Forces and potentials from energy bounds for ¹Σg⁺, ³Σu⁺ and ¹Σu⁺ in two electrons on charges 3/2, 1/2 and 3/2 (line, R = 1.25 bohr)

Two electrons move in the continuum around fixed point charges: X(1), X(2) and X(3) lie on a line in that order, with spacing R, where R = 1.25. In atomic units Ĥ = h₁ + h₂ + 1/r₁₂, with h = −∇²/2 − (3/2)/r_X(1) − (1/2)/r_X(2) − (3/2)/r_X(3). Energies omit the Coulomb energy among the centres, 2·(3/4)/1.25 + (9/4)/2.5 = 2.1. The point group is D∞h, of whose rotations about the z axis only multiples of 45° are used to sort the states. In each of the sectors ¹Σg⁺ (totally symmetric), ³Σu⁺ (transforming like z) and ¹Σu⁺, the levels are E₀ ≤ E₁ ≤ …, with each multiplet counted once. What does an enclosure of E₀ prove about the exact state?

Bounds are rounded outwards (lower ones and ρ down, upper ones up), and the factor 2λ + 2c − s is rounded up. Relative widths come from the printed numbers.

Certified lower bounds on the levels of h include −2.3158 (1σg), −1.9307 (1σu), −0.9463 (2σg) and −0.7161 (2σu). Their sums bound the levels of Ĥ, as the repulsion is positive. Bazley's projection, 1/r₁₂ ≥ (Q r₁₂ Q)⁻¹ with Q spanned by the pairs of 36 orbitals, restores part of it:

sector | some low configurations without repulsion | Bazley's E₀ ≥ | Bazley's E₁ ≥
¹Σg⁺ | (1σg)² −4.6316, (1σu)² −3.8614, 1σg 2σg −3.2621 | −4.0017 | −3.2147
³Σu⁺ | 1σg 1σu −4.2465, 1σg 2σu −3.0319, 1σu 2σg −2.8770 | −3.8122 | −2.7538
¹Σu⁺ | 1σg 1σu −4.2465, 1σg 2σu −3.0319, 1σu 2σg −2.8770 | −3.4300 | −2.7422

A normalized ψ of K correlated Gaussians has λ = ⟨Ĥ⟩ and r = (Ĥ − λ)ψ. Even with half its kinetic energy, h is certified to stay above −3.5. So with T the electrons' kinetic energy and any s > 0, Ĥ + c ≥ (T + s)/2 for c = 7 + s/2. Given ρ ≤ E₁ and μ ≥ ⟨r|(Ĥ + c)⁻¹|r⟩, the weighted Temple inequality bounds λ − E₀ by ε = μ(ρ + c)/(ρ − λ). Where Bazley's bound on E₀ is closer, ε is the distance to that. The part χ of ψ orthogonal to the exact state lies above ρ and has ⟨χ|Ĥ − E₀|χ⟩ ≤ ε, so ‖χ‖² ≤ b = ε/(ρ − λ) and ⟨χ|T|χ⟩ ≤ τ = 2ε + (2λ + 2c − s)b. By hydrogen's inequality ⟨χ|1/r|χ⟩ ≤ ‖χ‖‖∇χ‖, its 1/r₁₂ is at most √(bτ), and its Σ1/r over both electrons twice that. For an operator A ≥ 0, √⟨A⟩ obeys the triangle inequality, so the exact mean lies between the two values (√⟨ψ|A|ψ⟩ ± √⟨χ|A|χ⟩)², once the larger is divided by 1 − b. Each step is rounded outwards, with μ covering the rounding of λ, and each ± has one more unit in its last digit for the rounding of the root before it.

¹Σg⁺ has ρ = −3.215, s = 2 and c = 8. Some smaller bases give:

K | λ | μ | ε | b | τ | √(T in ψ) ± √τ | exact T
32 | −3.98521 | 0.000434 | 0.00270 | 0.00351 | 0.0266 | 1.436 ± 0.165 | [1.61, 2.58]
64 | −3.985362 | 3.53×10⁻⁵ | 0.000220 | 0.000286 | 0.00217 | 1.4364 ± 0.0467 | [1.93, 2.21]
128 | −3.9853752 | 2.45×10⁻⁶ | 0.0000153 | 1.99×10⁻⁵ | 0.000151 | 1.4364 ± 0.0124 | [2.027, 2.100]

At K = 256 (64 s), λ = −3.98537595 and μ = 3.69×10⁻⁷. Rounding up, ε = 0.00000230, b = 0.00000230/0.77037595 = 2.99×10⁻⁶, τ = 2·0.00000230 + 6.03·2.99×10⁻⁶ = 2.27×10⁻⁵ and √(bτ) = 8.24×10⁻⁶.

A | mean in ψ | its root ± √(bound in χ) | exact mean | relative width
T | 2.063167 | 1.43637 ± 0.00478 | [2.049, 2.077] | 1.4%
1/r₁₂ | 0.550197 | 0.74175 ± 0.00289 | [0.5459, 0.5545] | 1.6%
Σ1/r_X(1) | 1.891543 | 1.37533 ± 0.00407 | [1.880, 1.903] | 1.2%
Σ1/r_X(2) | 1.848220 | 1.35949 ± 0.00407 | [1.837, 1.860] | 1.2%

³Σu⁺ has ρ = −2.754, s = 2 and c = 8. Some smaller bases give:

K | λ | μ | ε | b | τ | √(T in ψ) ± √τ | exact T
32 | −3.807591 | 0.000197 | 0.000981 | 0.000932 | 0.00792 | 1.6040 ± 0.0891 | [2.29, 2.87]
64 | −3.8076603 | 1.50×10⁻⁵ | 0.0000747 | 7.09×10⁻⁵ | 0.000603 | 1.6040 ± 0.0247 | [2.49, 2.66]
128 | −3.80766535 | 1.32×10⁻⁶ | 0.00000658 | 6.25×10⁻⁶ | 5.31×10⁻⁵ | 1.60401 ± 0.00730 | [2.549, 2.597]

At K = 256 (65 s), λ = −3.80766570 and μ = 2.74×10⁻⁷. Rounding up, ε = 0.00000137, b = 0.00000137/1.05366570 = 1.31×10⁻⁶, τ = 2·0.00000137 + 6.39·1.31×10⁻⁶ = 1.12×10⁻⁵ and √(bτ) = 3.84×10⁻⁶.

A | mean in ψ | its root ± √(bound in χ) | exact mean | relative width
T | 2.572853 | 1.60401 ± 0.00336 | [2.562, 2.584] | 0.86%
1/r₁₂ | 0.423391 | 0.65069 ± 0.00197 | [0.4208, 0.4260] | 1.2%
Σ1/r_X(1) | 1.991577 | 1.41123 ± 0.00279 | [1.983, 2.000] | 0.85%
Σ1/r_X(2) | 1.658360 | 1.28777 ± 0.00279 | [1.651, 1.666] | 0.90%

¹Σu⁺ has ρ = −2.743, s = 2 and c = 8. Some smaller bases give:

K | λ | μ | ε | b | τ | √(T in ψ) ± √τ | exact T
32 | −3.37731 | 0.000654 | 0.00543 | 0.00857 | 0.0730 | 1.432 ± 0.272 | [1.3, 3.0]
64 | −3.377560 | 5.41×10⁻⁵ | 0.000449 | 0.000708 | 0.00604 | 1.4321 ± 0.0779 | [1.83, 2.29]
128 | −3.3775802 | 4.87×10⁻⁶ | 0.0000404 | 6.37×10⁻⁵ | 0.000543 | 1.4321 ± 0.0235 | [1.98, 2.12]

At K = 256 (65 s), λ = −3.37758188 and μ = 7.61×10⁻⁷. Rounding up, ε = 0.00000631, b = 0.00000631/0.63458188 = 9.95×10⁻⁶, τ = 2·0.00000631 + 7.25·9.95×10⁻⁶ = 8.48×10⁻⁵ and √(bτ) = 2.91×10⁻⁵.

A | mean in ψ | its root ± √(bound in χ) | exact mean | relative width
T | 2.050970 | 1.43212 ± 0.00922 | [2.024, 2.078] | 2.6%
1/r₁₂ | 0.752077 | 0.86722 ± 0.00541 | [0.742, 0.762] | 2.7%
Σ1/r_X(1) | 1.777343 | 1.33317 ± 0.00764 | [1.757, 1.798] | 2.3%
Σ1/r_X(2) | 1.697201 | 1.30277 ± 0.00764 | [1.677, 1.718] | 2.4%

The total energy E is E₀ ∈ [λ − ε, λ] plus the centres' own 2.1. The virial theorem gives the force on a uniform stretch, −R dE/dR = E + ⟨T⟩:

state | E | E + ⟨T⟩ | dE/dR | the frame tends to
¹Σg⁺ | [−1.8854, −1.8853] | [0.1636, 0.1917] | [−0.154, −0.130] | expand
³Σu⁺ | [−1.7077, −1.7076] | [0.8543, 0.8764] | [−0.702, −0.683] | expand
¹Σu⁺ | [−1.2776, −1.2775] | [0.7464, 0.8005] | [−0.641, −0.597] | expand

The exact means are ordered (with overlapping ones in braces) as follows.
T: {¹Σu⁺, ¹Σg⁺} < ³Σu⁺
1/r₁₂: ³Σu⁺ < ¹Σg⁺ < ¹Σu⁺
Σ1/r_X(1): ¹Σu⁺ < ¹Σg⁺ < ³Σu⁺
Σ1/r_X(2): ³Σu⁺ < ¹Σu⁺ < ¹Σg⁺